Weighted clusters for the spin-1/2 Heisenberg model on the bilayer honeycomb lattice, J = (0.8, 1)

Spins 1/2 sit on the infinite bilayer honeycomb lattice. Its 2D cell has four sites (A1 to A4), and A2(−1,0) is A2 shifted by (−1,0) cells. Each cell's eight bonds form two symmetry classes:
class 1, J₁ = 0.8: A1–A2, A1–A2(−1,0), A1–A2(0,−1), A3–A4, A3–A4(1,0), A3–A4(0,1) (in a layer, making separate nets)
class 2, J₂ = 1: A1–A4, A2–A3 (rungs, making dimers)
H = Σ J Sᵢ·Sⱼ counts each bond once, with ħ = 1. Bound the ground-state energy per site, e.

Bounds are rounded outwards (lower ones down, upper ones up). Unless stated otherwise, gaps and percentages come from the printed numbers.

Let c₁, c₂ be the means of ⟨S·S⟩ over each class. Then e = 1.2 c₁ + 0.5 c₂. Adding angular momenta shows 2c₁ + c₂ ≥ −5/4 on a three-arm star (A1, A2, A4, A2(−1,0)) and 3c₁ + c₂ ≥ −3/2 on a four-arm star (A1, A2, A4, A2(−1,0), A2(0,−1)). Multiplying by 0.3 and 0.2 and summing gives e ≥ −0.6750.

Any state bounds e from above. These repeat a unit along the given cell vectors, perhaps with commuting or disjoint gates on top, so that interval arithmetic can evaluate them on the infinite lattice.
optimized unit | repeated by | e ≤
four unentangled spins | (1,0) (0,1) | −0.425 + 10⁻⁶
four spins with 8 commuting gates exp(−iθSᶻSᶻ), one a bond, in local axes | (1,0) (0,1) | −0.5456
one 12-site cluster | (1,1) (1,−2) | −0.5400
one 12-site cluster joined by three 4-site gates | (1,1) (1,−2) | −0.5668

For Anderson's cluster bound, spread one cell's total couplings, 4.8 for c₁ and 2 for c₂, over the matching terms in a cluster, to make an operator W. Averaged over its symmetry copies, ⟨W⟩ = 4e in the ground state, so e ≥ λ/4 for its lowest eigenvalue λ. The weights can be tuned, and other terms added with weights that cancel over equivalent places, since neither changes that average. These are six of 44 clusters tried with tuned weights, each the best trade-off of bound and simplicity in its size range, except V, picked as a weaker contrast:
I, A1 with its four neighbours: A1, A4, A2, A2(−1,0), A2(0,−1)
II, a class-2 bond with its six neighbours: A1, A4, A2, A3, A2(−1,0), A2(0,−1), A3(−1,0), A3(0,−1)
III, A1 with its four neighbours and six further sites: A1, A2, A4, A2(−1,0), A2(0,−1), A3(−1,0), A3(0,−1), A1(1,−1), A1(−1,1), A1(−1,0), A1(0,−1)
IV, A1 with its four neighbours and seven further sites: A1, A2, A4, A2(−1,0), A2(0,−1), A3, A3(−1,0), A3(0,−1), A1(1,−1), A1(−1,1), A1(−1,0), A1(0,−1)
V, a class-1 hexagon with six of its twelve neighbours: A1, A2, A1(1,0), A2(1,−1), A1(1,−1), A2(0,−1), A3, A4, A3(0,−1), A4(1,0), A3(1,−1), A4(1,−1)
VI, a class-2 bond with its six neighbours and eight further sites: A1, A4, A2, A3, A2(−1,0), A2(0,−1), A3(−1,0), A3(0,−1), A1(1,−1), A1(−1,1), A4(1,−1), A4(−1,1), A1(−1,0), A1(0,−1), A4(−1,0), A4(0,−1)

The table has certified lower bounds on e, with the number of free weights in brackets. The gap is from a row's best bound to the best trial state's energy, relative to that energy's magnitude, 0.5668.
cluster | sites | bonds by class | equal weights | tuned weights | added pair terms | added four-site terms | gap | seconds
I | 5 | 3+1 | −0.6404 | none free | none free | none free | 13% | <0.1
II | 8 | 6+4 | −0.6917 | −0.6395 (1) | none free | none free | 13% | 0.3
III | 11 | 9+3 | −0.6399 | −0.6188 (5) | −0.5957 (20) | −0.5931 (199) | 4.6% | 41
IV | 12 | 10+4 | −0.6353 | −0.6109 (7) | −0.5939 (27) | not run | 4.8% | 0.9
V | 12 | 12+6 | −0.6608 | none free | none free | none free | 17% | 0.1
VI | 16 | 14+8 | −0.6632 | −0.6056 (7) | −0.5927 (24) | not run | 4.6% | 29
On VI, tuned weights close 60% of the gap from −0.6632 and added pair terms 13%. The 11 sites of III beat the 12 of V by 0.0677.

Number the sites of IV from 1 to 12. Each row's terms share its weight evenly.
for | terms | equal weight | mean in a ground state of that W | tuned weight
c₁ | 1–2 | 0.48 | −0.371 | 0.5
c₁ | 1–4, 1–5 | 0.96 | −0.271 | 1.9
c₁ | 3–6 | 0.48 | −0.331 | 0.3
c₁ | 3–7, 3–8 | 0.96 | −0.365 | 0.7
c₁ | 4–10, 5–9 | 0.96 | −0.398 | 0.7
c₁ | 4–11, 5–12 | 0.96 | −0.398 | 0.7
c₂ | 1–3 | 0.5 | −0.357 | 1
c₂ | 2–6 | 0.5 | −0.561 | 0.1
c₂ | 4–7, 5–8 | 1 | −0.370 | 0.9
Equal weights let c₁ be −0.398 on 4–10 but −0.271 on the equivalent 1–4. Tuning gives these two terms the weights 0.35 and 0.95, and both means become −0.338 in a mixture of the tuned W's lowest states. For total Sᶻ = 0, 1, 2, 3, 4, W's lowest levels are −2.4444, −2.4444, −2.4444, −2.2196, −1.5172, and no other sector goes below the least of them. With these rounded weights, interval Cholesky factorization proves W ≥ −2.4444, so e ≥ −0.6111. The table's −0.6109 comes from a separate certificate, with the weights tuned to seven decimals.

That optimum still tells apart operators that the lattice makes equivalent. Added terms equalize the sets (a), (b) and (c) in turn, each the best of up to four tried, using twelve of the 20 further free weights.
set | added terms | mean just before its turn | weight
(a) | S·S on 1–9, 1–10 | 0.184 | 0.21
(a) | S·S on 1–11, 1–12 | 0.184 | −1.5
(a) | S·S on 2–4, 2–5 | 0.215 | 0.32
(a) | S·S on 4–5 | 0.179 | −0.11
(a) | S·S on 6–7, 6–8 | 0.226 | 0.32
(a) | S·S on 7–8 | 0.216 | 0.28
(a) | S·S on 9–12, 10–11 | 0.250 | 0.36
(a) | S·S on 11–12 | 0.228 | 0.12
(b) | S·S on 2–7, 2–8 | −0.214 | −0.06
(b) | S·S on 3–9, 3–10 | −0.201 | 0.02
(b) | S·S on 3–11, 3–12 | −0.201 | −0.3
(b) | S·S on 4–6, 5–6 | −0.163 | 0.22
(b) | S·S on 4–8, 5–7 | −0.206 | 0.12
(c) | S·S on 2–11, 2–12 | −0.266 | −0.21
(c) | S·S on 4–9, 5–10 | −0.203 | 0.21
The nine earlier weights are now 0.69, 1.98, 0.24, 0.52, 0.77, 0.6, 1.16, −0.03, 0.87. With this rounding, W ≥ −2.3848, so e ≥ −0.5962, a gain of 0.0149. With unrounded weights, the three steps bring 79%, 11% and 10% of the gain. The table's −0.5939 comes from a separate certificate, with all 27 free weights tuned to seven decimals.

The best lower bound is the table's entry for VI with added pair terms, whose certificate isn't printed. So −0.5927 ≤ e ≤ −0.5668, which is 0.1418 to 0.1677 below the unentangled state's −0.425. Quantum Monte Carlo on 896 sites at temperature 1/40 gives an uncertified −0.5731 ± 0.0001, 76% of the way from the lower bound to the upper.
uncertified mean | optimum of cluster VI | best trial state | difference × coefficient in e
c₁ | −0.3191 | −0.2985 | 0.0247
c₂ | −0.4196 | −0.4174 | 0.0011
The last column adds up to 0.0258, which differs from cluster VI's gap of 0.0259 owing to rounding.

Retuning cluster IV, without added terms, at other values of J₁ gives these bounds, beside its uncertified means:
J₁ | e ≥ | c₁ | c₂
0.2 | −0.3886 | −0.10 | −0.72
0.4 | −0.4361 | −0.22 | −0.61
0.6 | −0.5148 | −0.30 | −0.49
1 | −0.7155 | −0.36 | −0.36
1.2 | −0.8247 | −0.37 | −0.32
1.6 | −1.0503 | −0.38 | −0.27
Used as a trial state at another J₁, the original ground state has energy e + (1.5 c₁)(J₁ − 0.8), which can't be below that row's bound. Since e ≤ −0.5668, J₁ = 1.6 gives c₁ ≥ (−1.0503 + 0.5668)/1.2 ≥ −0.403 and J₁ = 0.4 gives c₁ ≤ (−0.4361 + 0.5668)/(−0.6) ≤ −0.217.